Chiral XY chain with a biquadratic coupling in the potential 0.6(1 − cos x) + 0.8(1 − cos 2x)

An infinite classical chain has planar spins at angles xᵢ, and H = Σ [W(xᵢ₊₁ − xᵢ) + V(xᵢ)], with W(d) = 1 − cos(d − a) + 0.2(1 − cos 2d) and V(x) = 0.6(1 − cos x) + 0.8(1 − cos 2x). Bound the least energy per site, E₀, over all configurations and mean twists, for a = 40°, 60°, 80°, 110°, 140° and 165°.

Bounds are rounded outwards (lower ones down, upper ones up) after allowing for numerical error, so even a round value can move by one in the last place. Gaps come from the printed bounds.

Give the link from x to y the energy W(y − x) + (V(x) + V(y))/2 + u(y) − u(x). For any bounded u the last two terms telescope, so the cheapest link bounds E₀ from below. The symmetry (x, y) → (−y, −x) allows an odd u, so take u = Σ bₘ sin mx, with m = 1 to n. A linear program chooses the bₘ, and interval arithmetic on a refined grid, with a bound on the curvature between its points, proves each minimum. By periodicity only |y − x − a| ≤ π matters.

For a = 40°, the trial state, from a search of periodic ones, has every x = 0°. It gives E₀ ≤ 0.23396, while states with mean steps of 60° and 51.4° lie 347% and 364% higher (such comparisons use unrounded energies, and omit rivals with periods over 7 sites, which can lie closer or slightly lower). With u = 0 a cheapest link runs from about −7° to 7°, and changes sin x by 0.24, which a chain cannot do on average. Percentages are relative to the upper bound.

n | bₘ | lower bound | gap
0 | – | 0.1527 | 35%
1 | 0.65 | 0.23394 | 0.0085%

For a = 60°, the trial state has every x = 0°. It gives E₀ ≤ 0.50001, while states with mean steps of 60° and 51.4° lie 112% and 126% higher. With u = 0 a cheapest link runs from about −11° to 11°, and changes sin x by 0.38.

n | bₘ | lower bound | gap
0 | – | 0.337 | 33%
1 | 0.88 | 0.49995 | 0.012%

For a = 80°, the trial state has every x = 0°. It gives E₀ ≤ 0.82636, while states with mean steps of 51.4° and 60° lie 31% and 37% higher. With u = 0 a cheapest link runs from about −14° to 14°, and changes sin x by 0.48.

n | bₘ | lower bound | gap
0 | – | 0.583 | 29%
1 | 0.99 | 0.82634 | 0.0024%

For a = 110°, the trial state takes x = 18.1°, 180°, 341.9° and repeats 360° further on, a mean step of 120°. It gives E₀ ≤ 1.09065, while states with mean steps of 102.9° and 90° lie 2.4% and 4.3% higher. With u = 0 a cheapest link runs from about 11° to 163°, and changes sin x by 0.10.

n | bₘ | lower bound | gap
0 | – | 1.0348 | 5.1%
1 | 0.07 | 1.0382 | 4.8%
2 | 0.2854, −0.1106 | 1.08911 | 0.14%

For a = 140°, the trial state takes x = 0°, 180° and repeats 360° further on, a mean step of 180°. It gives E₀ ≤ 0.83396, while states with mean steps of 154.3° and 144° lie 10% and 15% higher. With u = 0 a cheapest link runs from about 6° to 171°, and changes sin x by 0.052.

n | bₘ | lower bound | gap
0 | – | 0.7466 | 10%
1 | 0.04 | 0.7476 | 10%
2 | 0, −0.32 | 0.83395 | 0.0012%

For a = 165°, the trial state takes x = 0°, 180° and repeats 360° further on, a mean step of 180°. It gives E₀ ≤ 0.63408, while states with mean steps of 154.3° and 144° lie 29% and 40% higher. With u = 0 a cheapest link runs from about 2° to 177°. A step is skipped if the linear program's unrounded optimum gains under 0.1% on the step before.

n | bₘ | lower bound | gap
0 | – | 0.6208 | 2.1%
1 | – | gains under 0.1% | –
2 | 0, −0.12 | 0.63400 | 0.013%

The lower bounds took 2 s.